A static Holstein distortion of the extended Hubbard model on the two-leg ladder at n = 1

Spin-½ electrons move on an infinite one-dimensional lattice with sites A, B, C and D in each cell. Each cell's bonds, with the far end's cell offset in brackets, are of two types:
  α (legs): A–C, B–D, C–A(1), D–B(1), with t = 1
  β (rungs): A–B, C–D, with t = 1.5
Each site has three bonds.

  H = Σ_bonds [−t T_ij + V q_i q_j] + Σ_sites (U/2) q_i²,

with T_ij = Σ_σ (c†_iσ c_jσ + h.c.) and q_i = n_i − 1. Here V = 1.5 and U = 4. There is n = 1 electron per site, and e is the ground-state energy per site. A static distortion adds u n_i to H on A and D, and subtracts it on B and C, at an elastic cost Ku² per site, with |u| ≤ 4. For which K does the minimum of Φ = e(u) + Ku² provably lie at u ≠ 0, and where?

Bounds on e, Φ and |u| are rounded outwards (lower ones down, upper ones up), and the limits on K down. Gaps come from the printed numbers.

Lower bounds come from Anderson's argument. In a symmetry-averaged state equivalent terms have equal means, so one cell of H − μ Σ q_i has the same mean as any cluster operator h with the same total coefficient for each type of term. That mean is at least the lowest level of h over all particle numbers. All sites are equivalent. At u ≠ 0 only the symmetries that keep the distortion count, so some types split. The coefficients are optimized on the sites A0 C0 D0 A1, and then on A0 B0 C0 D0 A1 B1 C1 D1, there with T_ij and S_i·S_j allowed on further pairs (S_i the spin at i), in 8 s a point. Sites are named by position, so B1 is site B of cell 1. Upper bounds are from matrix-product states of bond dimension up to 56. The gap between the two is given relative to the energy 1.1558 that the undistorted trial state gains over uncorrelated sites, filled at random so as to minimize just the on-site terms. At u = 0 these have energy 0.

At u = 0, with sites numbered from 1 as listed, the coefficients on four sites round to
  h = −4(T_12 + T_24)/2 − 3 T_23 + 1.45(q_1² + q_4²)/2 + 5.09 q_2² + 1.46 q_3² + 6(q_1 q_2 + q_2 q_4)/2 + 3 q_2 q_3.
With 0, 1, 2, … electrons the lowest levels are about 17.00, 1.43, −6.501, −6.29, −6.501, −6.29, −6.501, 1.43, 17.00. The proved minimum gives e ≥ −6.5011/4 ≥ −1.6253.

At u = 2, the coefficients on four sites, at μ = 3.8, round to
  h = −4(T_12 + T_24)/2 − 3 T_23 + 1.04(q_1² + q_4²)/2 + 2.96 q_3² + 4 q_2² + 6(q_1 q_2 + q_2 q_4)/2 + 3 q_2 q_3 − 3.83(q_1 + q_4)/2 + 0.23 q_3 − 11.6 q_2.
The levels are about 32.20, 6.74, −11.232, −11.18, −11.231, −10.83, −10.21, −6.11, 1.80. The proved minimum gives e ≥ −11.2317/4 ≥ −2.8080.

The table's other lower bounds, including all those on 8 sites, come from separate certificates that are not shown. Unless stated otherwise, what follows uses the better lower bound in each row.
u | lower bound, 4 sites | lower bound, 8 sites | upper bound | gap
0 | −1.6253 | −1.2346 | −1.1558 | 6.8%
0.25 | −1.6803 | −1.3460 | – | –
0.5 | −1.7568 | −1.5158 | −1.5045 | 0.98%
1 | −2.0335 | −1.9027 | −1.8991 | 0.31%
1.5 | −2.3991 | −2.3216 | −2.3193 | 0.20%
2 | −2.8080 | −2.7586 | −2.7566 | 0.17%
2.5 | −3.2410 | −3.2077 | −3.2060 | 0.15%
3 | −3.6892 | −3.6657 | −3.6642 | 0.13%
4 | −4.6136 | −4.6005 | – | –

The lattice distorts if some trial state has Φ below the lower bound at u = 0:
  u = 0.5: (−1.2346 + 1.5045)/0.5² proves it for K < 1.079
  u = 1: (−1.2346 + 1.8991)/1² proves it for K < 0.664
  u = 1.5: (−1.2346 + 2.3193)/1.5² proves it for K < 0.482
  u = 2: (−1.2346 + 2.7566)/2² proves it for K < 0.380
  u = 2.5: (−1.2346 + 3.2060)/2.5² proves it for K < 0.315
  u = 3: (−1.2346 + 3.6642)/3² proves it for K < 0.269
So u ≠ 0 for every K < 1.079. The bound from four sites would reach K < 0.308. If the trial energy at u = 0 were exact, the limit would be 1.394.

A symmetry reverses u, and e is concave in u since H is linear in it. So between grid points e lies above the chords of the lower bounds. At K = 0.86 the best trial state has Φ ≤ −1.5045 + 0.86 × 0.5² ≤ −1.2895.
range of u | slope of the chord | Φ is at least | verdict
0 to 0.25 | −0.4456 | −1.2923 | possible
0.25 to 0.5 | −0.6792 | −1.3104 | possible
0.5 to 1 | −0.7738 | −1.3008 | possible
1 to 1.5 | −0.8378 | −1.0427 | excluded
1.5 to 2 | −0.874 | −0.3866 | excluded
2 to 2.5 | −0.8982 | 0.6814 | excluded
2.5 to 3 | −0.916 | 2.1673 | excluded
3 to 4 | −0.9348 | 4.0743 | excluded
Solving for the crossings, and rounding outwards, leaves 0.2 ≤ |u| ≤ 0.58.

At K = 0.59, u = 0.5 gives Φ ≤ −1.3570, which leaves 0.41 ≤ |u| ≤ 0.87. At K = 2, u = 0 gives Φ ≤ −1.1558, which leaves |u| ≤ 0.37. At K = 5, u = 0 gives Φ ≤ −1.1558, which leaves |u| ≤ 0.18.